The spin of five strongly repelling electrons on an eight-dot piece of the triangular lattice

The dots, with one orbital each, lie on a triangular grid:

   1
 2   3   4
       5   6   7
             8

The 11 nearest-neighbour bonds are 1–2–…–8, 1–3, 3–5, 4–6 and 6–8. The Hamiltonian is H = −t Σ hᵢⱼ + U Σ nᵢ↑nᵢ↓, where hᵢⱼ = Σσ (c†ᵢσ cⱼσ + h.c.) hops along a bond. Here t = −1, so energies are in units of |t|.

This finite Hubbard model holds five electrons, and E(S) is its lowest energy with total spin S. Which spin does the ground state have at large U, and from which U on can that be proved?

Each U that suffices for the proof is rounded up, and any U up to which a trial state wins is rounded down. Ratios come from the printed numbers.

The one-electron levels are −2, −1 (four times), 1, 2 and 3. The fully polarized state fills the lowest five, for an energy of −6.0000 at any U. Let T be the hopping, P project on states with no doubly occupied dot, and Q = 1 − P. At U = ∞ only PTP is left.

S | multiplets in P | in Q | lowest of T | lowest of PTP
1/2 | 280 | 728 | −7.0000 | −5.8405
3/2 | 224 | 280 | −7.0000 | −5.9235
5/2 | 56 | 0 | −6.0000 | −6.0000

The sextet wins at U = ∞, and since that state feels no repulsion, its energy E* ≈ −6.0000 is an upper bound at every U. For another spin, let γ be the height of PTP above E*, and κ the depth of T below E*, so that Q(H − E*)Q ≥ U − κ. With B = QTP, the Schur complement shows that this spin lies above E* once U > κ + ‖B(PTP − E*)⁻¹B†‖, and more crudely once U > κ + ‖B‖²/γ. For S = 3/2 the crude value is about 1.0000 + 13.77/0.0765. Keeping all of QHQ gives the exact U at which the spin passes E*. Each value is rounded up and verified (0.9 s in all), and covers every larger U.

S | κ | γ | ‖B‖² | U that suffices: crude | with the resolvent | with all of QHQ
1/2 | 1.0000 | 0.1595 | 22.53 | 143 | 13.5 | 9.89
3/2 | 1.0000 | 0.0765 | 13.77 | 182 | 14.6 | 11.1

So the ground state is a sextet for every U ≥ 11.1. The crude test asks for 16 times that, and the resolvent for 1.32 times. A trial state with S = 3/2 beats E* at U = 11 and below. Uncertified values of E(S) − E*, for the spins that depend on U, are:

U | S = 1/2 | S = 3/2
0.5 | −0.809 | −0.807
1 | −0.655 | −0.645
2 | −0.433 | −0.408
5 | −0.139 | −0.113
10 | 0.002 | −0.009
20 | 0.079 | 0.036
50 | 0.127 | 0.061

Other electron numbers N < 8 go the same way. Near ties at U = ∞ are left undecided.

N | E* | other S | κ | γ | ‖B‖² | U with the resolvent | with all of QHQ
2 | −3.2838 (S = 0) | 1 | −0.2838 | 0.2838 | 0.00 | 0 | 0
3 | −4.2386 (S = 1/2) | 3/2 | −0.2386 | 0.2386 | 0.00 | 0 | 0
4 | −5.2271 (S = 0) | 1 | 0.7729 | 0.0424 | 14.01 | 35.3 | 31.3
4 | the same | 2 | −0.2271 | 0.2271 | 0.00 | 0 | 0
6 | −5.0000 (S = 3) | 0 | 3.0000 | 0.0567 | 26.01 | 111 | 106
6 | the same | 1 | 3.0000 | 0.0269 | 21.64 | 126 | 122
6 | the same | 2 | 3.0000 | 0.0132 | 13.49 | 126 | 121
7 | −3.000 (S = 1/2, 3/2, 5/2 or 7/2, within 0.01) | – | – | – | – | – | –